Barta and Temple with polynomials for a linear-plus-quadratic potential in a ball

(a) A particle in the unit ball, with ψ = 0 on the boundary, has H = −∇² + V with V = 4r − 2r² (ħ²/2m = 1). E₀ is its lowest energy. Enclose E₀.
(b) As in (a), with V = 12r − 2r².

Bounds are rounded outwards (lower ones down, upper ones up), the second level without V is rounded down, and energy variances are rounded up. Gaps and percentages come from the rounded numbers as printed.

(a) The ground state has no node, so work among radial states. Here ∇²ψ = ψ″ + 2ψ′/r, with weight r².

If ψ > 0 inside, Barta's inequality gives E₀ ≥ inf U, where U = Hψ/ψ.

For ψ = (1 − r)(1 − r/3) = 1 − 4r/3 + r²/3, Hψ = 8/(3r) − 2 + 4r − 22r²/3 + 4r³ − 2r⁴/3, and
  r(3 − r)(1 − r)(U − 37/4) = 8 − 135r/4 + 49r² − 125r³/4 + 12r⁴ − 2r⁵ = (r − 1/2)²[(1 − r)[2(r − 2)² + 19/4] + 11/32] + (405/32)(r − 11/18)² ≥ 0
so E₀ ≥ 37/4 = 9.25.

For ψ = (1 − r)(1 + r − r²) = 1 − 2r² + r³, Hψ = 12 − 8r − 2r² − 8r³ + 8r⁴ − 2r⁵, and
  (1 + r − r²)(U − 98/9) = 10/9 − 62r/9 + 116r²/9 − 6r³ + 2r⁴ = (r − 1/3)²[2(r − 7/6)² + 41/6] + 4/81 ≥ 0
so E₀ ≥ 98/9 > 10.8888.

Without V the second level of this sector is 4π² > 39. As
  V = 4r − 2r² = r(4 − 2r) ≥ 0
H's second level is E₁ ≥ 39 = ρ. If E₁ ≥ ρ, then (H − E₀)(H − ρ) ≥ 0, so a state of mean energy η < ρ and variance σ² gives Temple's bounds η − σ²/(ρ − η) ≤ E₀ ≤ η.

For ψ = 1 − 2r² + r³, (H − 11)ψ = 1 − 8r + 20r² − 19r³ + 8r⁴ − 2r⁵. Averaging over the normalized measure, ⟨rⁿ⟩ = 3/(n + 3). Then
  ‖ψ‖² = ⟨1 − 4r² + 2r³ + 4r⁴ − 4r⁵ + r⁶⟩ = 1 − 12/5 + 1 + 12/7 − 3/2 + 1/3 = 31/210
  (ψ, (H − 11)ψ) = ⟨1 − 8r + 18r² − 2r³ − 40r⁴ + 56r⁵ − 35r⁶ + 12r⁷ − 2r⁸⟩ = 1 − 6 + 54/5 − 1 − 120/7 + 21 − 35/3 + 18/5 − 6/11 = 52/1155
  ‖(H − 11)ψ‖² = ⟨1 − 16r + 104r² − 358r³ + 720r⁴ − 892r⁵ + 713r⁶ − 384r⁷ + 140r⁸ − 32r⁹ + 4r¹⁰⟩ = 1 − 12 + 312/5 − 179 + 2160/7 − 669/2 + 713/3 − 576/5 + 420/11 − 8 + 12/13 = 1291/30030
so η = 11 + (52/1155)/(31/210) = 3855/341 and σ² = (1291/30030)/(31/210) − (104/341)² < 0.199. Thus E₀ ≥ 3855/341 − 0.199/(39 − 3855/341) > 11.2977.

So 11.2977 ≤ E₀ ≤ 11.3050, a gap of 0.074% of the kinetic energy (9.87). Numerically (uncertified) E₀ ≈ 11.29978. On the same scale the lower bounds 9.2500, 10.8888 and 11.2977 miss it by 21%, 4.2% and 0.021%, and the upper by 0.053%.

(b) For ψ = (1 − r)(1 − r/2) = 1 − 3r/2 + r²/2, Hψ = 3/r − 3 + 12r − 20r² + 9r³ − r⁴, and
  r(2 − r)(U − 107/8) = 6 − 107r/4 + 299r²/8 − 16r³ + 2r⁴ = (r − 1/2)²[(1 − r)(12 − 2r) + 21/2] + (3/8)(1 − r)² ≥ 0
so E₀ ≥ 107/8 = 13.375.

For ψ = (1 − r)(1 − r²/3) = 1 − r − r²/3 + r³/3, Hψ = 2/r + 2 + 8r − 14r² − 2r³ + 14r⁴/3 − 2r⁵/3, and
  r(3 − r²)(U − 83/6) = 6 − 59r/2 + 36r² + 47r³/6 − 12r⁴ + 2r⁵ = (r − 1/2)²[(1 − r)[r(8 − 2r) + 32/3] + 199/78] + (294/13)(r − 29/84)² ≥ 0
so E₀ ≥ 83/6 > 13.833.

As
  V = 12r − 2r² = r(12 − 2r) ≥ 0
H's second level is E₁ ≥ 39 = ρ.

For ψ = 1 − r/4 − 7r²/4 + r³, (H − 15)ψ = 1/(2r) − 9/2 + 15r/4 + 85r²/4 − 71r³/2 + 31r⁴/2 − 2r⁵. Averaging over the normalized measure, ⟨rⁿ⟩ = 3/(n + 3). Then
  ‖ψ‖² = ⟨1 − r/2 − 55r²/16 + 23r³/8 + 41r⁴/16 − 7r⁵/2 + r⁶⟩ = 1 − 3/8 − 33/16 + 23/16 + 123/112 − 21/16 + 1/3 = 5/42
  (ψ, (H − 15)ψ) = ⟨1/(2r) − 37/8 + 4r + 459r²/16 − 415r³/8 − 145r⁴/16 + 155r⁵/2 − 497r⁶/8 + 19r⁷ − 2r⁸⟩ = 3/4 − 37/8 + 3 + 1377/80 − 415/16 − 435/112 + 465/16 − 497/24 + 57/10 − 6/11 = 229/9240
  ‖(H − 15)ψ‖² = ⟨1/(4r²) − 9/(2r) + 24 − 25r/2 − 3403r²/16 + 3955r³/8 + 701r⁴/16 − 2749r⁵/2 + 1904r⁶ − 2371r⁷/2 + 1529r⁸/4 − 62r⁹ + 4r¹⁰⟩ = 3/4 − 27/4 + 24 − 75/8 − 10209/80 + 3955/16 + 2103/112 − 8247/16 + 1904/3 − 7113/20 + 417/4 − 31/2 + 12/13 = 2501/10920
so η = 15 + (229/9240)/(5/42) = 16729/1100 and σ² = (2501/10920)/(5/42) − (229/1100)² < 1.89. Thus E₀ ≥ 16729/1100 − 1.89/(39 − 16729/1100) > 15.128.

So 15.128 ≤ E₀ ≤ 15.209, a gap of 0.81% of the kinetic energy (9.98). Numerically (uncertified) E₀ ≈ 15.1942. On the same scale the lower bounds 13.375, 13.833 and 15.128 miss it by 18%, 14% and 0.66%, and the upper by 0.15%.